Bottom of the lowest band, from local energies, in a base-centred monoclinic lattice with space group C2/m

A particle in the infinite continuum has H = −∇² + V, where

V = 2.5 C₁ + 3 C₂
C₁ = cos z
C₂ = cos x cos y

The coordinates are the phases bᵢ·r of the conventional cell's reciprocal basis, so ∇² = ∂x² + 0.5∂x∂z + 1.25∂y² + 1.5∂z², with energies in units of ħ²b₁²/2m. Reciprocal vectors G = (h, j, l) have integer entries with h + j even, and |G|² = h² + 0.5hl + 1.25j² + 1.5l². Bound the least energy E₀, which is measured from V's mean.

Bounds are rounded outwards (lower ones down, upper ones up). Percentages come from the printed numbers.

Term by term, V ≥ v = −(2.5×1 + 3×1) = −5.5. To improve on E₀ ≥ −5.5, write H = (∇ + ∇S)†·(∇ + ∇S) + ε, with S real and periodic. Here ε = V + ∇²S − |∇S|² is the local energy of exp(−S). The first term is nonnegative and annihilates exp(−S), so min ε ≤ E₀ ≤ max ε (Barta).

Build S from C₁ and C₂. Each symmetrized wave C below has −∇²C = tC, so its coefficient in ∇Cᵢ·∇Cⱼ is that in CᵢCⱼ times (tᵢ + tⱼ − t)/2.

wave | t | size at most
C₁ | 1.5 | 1
C₂ | 2.25 | 1
C₃ = cos(x − z) cos y | 3.25 | 1
C₄ = cos 2x | 4 | 1
C₅ = cos(x + z) cos y | 4.25 | 1
C₆ = cos 2y | 5 | 1
C₇ = cos 2z | 6 | 1
C₈ = cos 2x cos 2y | 9 | 1

C₁² = 1/2 + (1/2) C₇, so |∇C₁|² = 3/4 − (3/4) C₇
C₁C₂ = (1/2) C₃ + (1/2) C₅, so ∇C₁·∇C₂ = (1/8) C₃ − (1/8) C₅
C₂² = 1/4 + (1/4) C₄ + (1/4) C₆ + (1/4) C₈, so |∇C₂|² = 9/16 + (1/16) C₄ − (1/16) C₆ − (9/16) C₈

For S = s₁C₁ + s₂C₂, ε has mean −0.75 s₁² − 0.5625 s₂², and its terms include C₁ times 2.5 − 1.5 s₁ and C₂ times 3 − 2.25 s₂.

The coefficients 5/3 and 4/3 would make ∇²S cancel V. Tuned for a term-by-term estimate, S = 0.36 C₁ + 0.83 C₂ gives
ε = −0.48470625 + 1.96 C₁ + 1.1325 C₂ − 0.0747 C₃ − 0.04305625 C₄ + 0.0747 C₅ + 0.04305625 C₆ + 0.0972 C₇ + 0.38750625 C₈.
The waves add up to at most 3.813 in size, so E₀ ≥ −4.30.

Tuned for the true minimum, S = 0.71 C₁ + 0.87 C₂ gives
ε = −0.80383125 + 1.435 C₁ + 1.0425 C₂ − 0.154425 C₃ − 0.04730625 C₄ + 0.154425 C₅ + 0.04730625 C₆ + 0.378075 C₇ + 0.42575625 C₈.
Subdivision proves −2.69 ≤ ε ≤ 2.5 everywhere.

Since min ε is concave in S, it can be maximized numerically, and then proved by subdivision. The listed waves join S in order of their terms' sizes in the last ε above. The shortfall is measured from the upper end of −2.1053 ≤ E₀ ≤ −2.1052, which Ritz's method and a Schur complement give in 672 fully symmetric functions (the ground state is positive, so it has that symmetry).

waves in S | rounded coefficients of C₁, C₂ | E₀ ≥ | relative shortfall | time
C₁ and C₂ | 0.70, 0.88 | −2.69 | 28% | 66 ms
+ C₇, C₈ | 0.95, 1.1 | −2.37 | 13% | 0.1 s
+ C₃, C₄, C₅, C₆ | 0.96, 1.0 | −2.29 | 8.8% | 0.4 s
+ 8 more from the previous row's ε | 1.1, 1.1 | −2.170 | 3.1% | 4.3 s
+ 16 more from the previous row's ε | 1.2, 1.2 | −2.131 | 1.2% | 1.1 s

Second-order perturbation theory gives −2.5²×(1/2)/1.5 − 3²×(1/4)/2.25 ≈ −3.083, which is provably too low, by about 46% of |E₀|.

Scale V by λ, and compare the first row's bound and relative shortfall with those of the Schur complement on the 3 functions of least t, which lowers λV among the rest to a floor proved afresh for each λ. Barta's bounds use the unrounded coefficients.

λ | E₀ at most | floor of λV | rounded coefficients in S | Barta | Schur
0.25 | −0.1835 | −1.375 | 0.30, 0.30 | −0.332 (81%) | −0.1883 (2.6%)
1 | −2.1052 | −5.5 | 0.70, 0.88 | −2.69 (28%) | −3.55 (69%)
4 | −14.49 | −22 | 1.6, 2.0 | −15.47 (6.8%) | −23.6 (63%)
16 | −72.5 | −88 | 3.3, 4.2 | −74.0 (2.1%) | −104.8 (45%)

Barta's bound is the higher only at λ = 1, 4 and 16.